Building the Kantorovich potential of three atoms on 6 sites of a triangular lattice

A finite lattice model has three atoms, at most one per site. Along two unit vectors at 60°, the sites are A (1,0), B (2,0), C (3,0), D (2,1), E (1,2), F (0,3):

  A B C
     D
    E
   F

The soft-core pair energy 100/(1 + r⁶/64) is rounded to w = 98, 70, 50, 16, 8 at squared distances r² = 1, 3, 4, 7, 9. The mean occupations are ρ = A 0.3, B 0.5, C 0.5, D 0.9, E 0.5, F 0.3. A plan is a mixture of configurations (lists of occupied sites) with these means, and V is the least mean repulsion of any plan. No quantum state with these occupations has less.

The pair energies are
   B  C  D  E  F
A 98 50 70 50 16
B    98 98 70 16
C       98 50  8
D          98 50
E             98

Given any potential u on the sites, call a configuration's repulsion minus its sum of u its net energy. If c is the lowest of the 20 net energies, averaging gives V ≥ c + Σ u_i ρ_i. Start from the potential of ρ less the one unit of charge nearest the site (its own first), rounded: u = A 104, B 157, C 131, D 173, E 144, F 52. The lowest is ACE, with c = 150 − 104 − 131 − 144 = −229, so V ≥ −229 + 418.5 = 189.5.

If every lowest configuration has at most k atoms in a set S, but ρ(S) > k, raising u on S by δ gains δ(ρ(S) − k), until a fuller configuration ties. Each step scans many sets for an S with a large gain. It lists the configurations that are lowest, then one that ties with them soonest and its present net energy.
1. S = CD has ρ = 1.4 but gets 1 from ACE. CDE has 2 there, at 246 − 131 − 173 − 144 = −202, so δ = 27. Now u = (104, 157, 158, 200, 144, 52), c = −256, V ≥ 200.3.
2. S = ABD has ρ = 1.7 but gets 1 from ACE, CDE. BDF has 2 there, at 164 − 157 − 200 − 52 = −245, so δ = 11. Now u = (115, 168, 158, 211, 144, 52), c = −267, V ≥ 208.
3. S = ABDE has ρ = 2.2 but gets 2 from ACE, BDF, CDE. BDE has 3 there, at 266 − 168 − 211 − 144 = −257, so δ = 10. Now u = (125, 178, 158, 221, 154, 52), c = −287, V ≥ 210.
4. S = AD has ρ = 1.2 but gets 1 from ACE, BDE, BDF, CDE. ACD has 2 there, at 218 − 125 − 158 − 221 = −286, so δ = 1. Now u = (126, 178, 158, 222, 154, 52), c = −288, V ≥ 210.2.

The lowest configurations can now be mixed into ρ, and such a plan attains the bound:
probability | configuration | repulsion | sum of u
0.3 | BDF | 98 + 16 + 50 = 164 | 452
0.2 | ACD | 50 + 70 + 98 = 218 | 506
0.2 | BDE | 98 + 70 + 98 = 266 | 554
0.2 | CDE | 98 + 50 + 98 = 246 | 534
0.1 | ACE | 50 + 50 + 50 = 150 | 438
Hence V = 0.3·164 + 0.2·218 + 0.2·266 + 0.2·246 + 0.1·150 = 210.2, which is 58.44 below the mean field, Σ_{i<j} w_ij ρ_i ρ_j = 268.64. Relative to that 58.44, the gap was 35% initially, 17% after step 1, 3.8% after step 2 and 0.34% after step 3.

Other starting points would have given:
trial potential | u, rounded | lowest | V ≥ | gap
zero | 0, 0, 0, 0, 0, 0 | ACF | 74 | 233%
the Hartree potential Σ_{j≠i} w_ij ρ_j | 167, 206, 180, 183, 193, 111 | ACE | 147.6 | 107%
the Fermi–Amaldi potential, 2/3 of Σ_{j≠i} w_ij ρ_j | 111, 138, 120, 122, 128, 74 | ACF | 127.3 | 142%